A semiclassical series with a proved remainder for a deep well on the line

(a) A particle on the line has H = −d²/dx² + V with V = g²F² and F = x⁵ + x³ + x (ħ²/2m = 1). E₀ is its lowest energy among odd states. Enclose E₀ for every g > 0.
(b) As in (a), with F = x⁵ + x³ + 2x.
(c) As in (a), with F = x⁵ + x³ + 3x.

Bounds are rounded outwards (lower ones down, upper ones up). Percentage gaps come from the rounded numbers as printed.

(a) Writing ψ = xf(|x|) makes f a radial function in 3 dimensions, with ∇²f = f″ + 2f′/x and weight x². Below, x stands for |x|.

If exp(−∫W) decays, E₀ lies between the extremes of the local energy U = V + div W − W², where div W = W′ + 2W/x. With W = gF + W₁, U = g(div F − 2FW₁) + A, where A = div W₁ − W₁². F grows while the corrections stay bounded, so the decay is assured.

Here div F = 7x⁴ + 5x² + 3, which is 3 where F = 0. W₁ = x(7x² + 5)/(2(x² + x + 1)(x² − x + 1)) makes the bracket equal to that everywhere, and A = −(35x⁶ + 38x⁴ − 55x² − 30)/(4(x² + x + 1)²(x² − x + 1)²). Now
  (x² − x + 1)²(x² + x + 1)²(A + 7/4) = 7x⁸/4 − 21x⁶/4 − 17x⁴/4 + 69x²/4 + 37/4 = x²(x² − 5/2)²(7x²/4 + 7/2) + (37/16)(x² − 1)² + 111/16 ≥ 0
  (x² − x + 1)²(x² + x + 1)²(15/2 − A) = 15x⁸/2 + 95x⁶/4 + 32x⁴ + 5x²/4 ≥ 0
so 3g − 7/4 ≤ E₀ ≤ 3g + 15/2.

At three couplings, the last bounds on E₀ and their gap as a share of the energy itself are
g | lower | upper | numerical (uncertified) | gap
8 | 22.2 | 31.5 | 30.9 | 30%
32 | 94.2 | 103.5 | 103.4 | 9.0%
128 | 382.2 | 391.5 | 391.5 | 2.4%

(b) Here div F = 7x⁴ + 5x² + 6, which is 6 where F = 0. W₁ = x(7x² + 5)/(2(x⁴ + x² + 2)) makes the bracket equal to that everywhere, and A = −(35x⁶ + 38x⁴ − 125x² − 60)/(4(x⁴ + x² + 2)²). Now
  (x⁴ + x² + 2)²(A + 3/2) = 3x⁸/2 − 23x⁶/4 − 2x⁴ + 149x²/4 + 21 = x²(x² − 3)²(3x²/2 + 13/4) + 4x⁴ + 8x² + 21 ≥ 0
  (x⁴ + x² + 2)²(25/6 − A) = 25x⁸/6 + 205x⁶/12 + 91x⁴/3 − 175x²/12 + 5/3 = (x² − 1/5)²(25x⁴/6 + 75x²/4 + 75/2) + (1/6)(x² − 1)² ≥ 0
so 6g − 3/2 ≤ E₀ ≤ 6g + 25/6.

At three couplings, the last bounds on E₀ and their gap as a share of the energy itself are
g | lower | upper | numerical (uncertified) | gap
2 | 10.5 | 16.2 | 15.9 | 36%
8 | 46.5 | 52.2 | 52.0 | 11%
32 | 190.5 | 196.2 | 195.8 | 2.9%

(c) Here div F = 7x⁴ + 5x² + 9, which is 9 where F = 0. W₁ = x(7x² + 5)/(2(x⁴ + x² + 3)) makes the bracket equal to that everywhere, and A = −(35x⁶ + 38x⁴ − 195x² − 90)/(4(x⁴ + x² + 3)²). Now
  (x⁴ + x² + 3)²(A + 1) = x⁸ − 27x⁶/4 − 5x⁴/2 + 219x²/4 + 63/2 = (x² − 19/4)²(x⁴ + 11x²/4 + 17/16) + 179x²/64 + 1927/256 ≥ 0
  (x⁴ + x² + 3)²(13/4 − A) = 13x⁸/4 + 61x⁶/4 + 129x⁴/4 − 117x²/4 + 27/4 = (507/16)(x² − 6/13)² + 13x⁸/4 + 61x⁶/4 + 9x⁴/16 ≥ 0
so 9g − 1 ≤ E₀ ≤ 9g + 13/4.

At three couplings, the last bounds on E₀ and their gap as a share of the energy itself are
g | lower | upper | numerical (uncertified) | gap
1 | 8.0 | 12.3 | 11.9 | 36%
4 | 35.0 | 39.3 | 38.8 | 11%
16 | 143.0 | 147.3 | 146.6 | 2.9%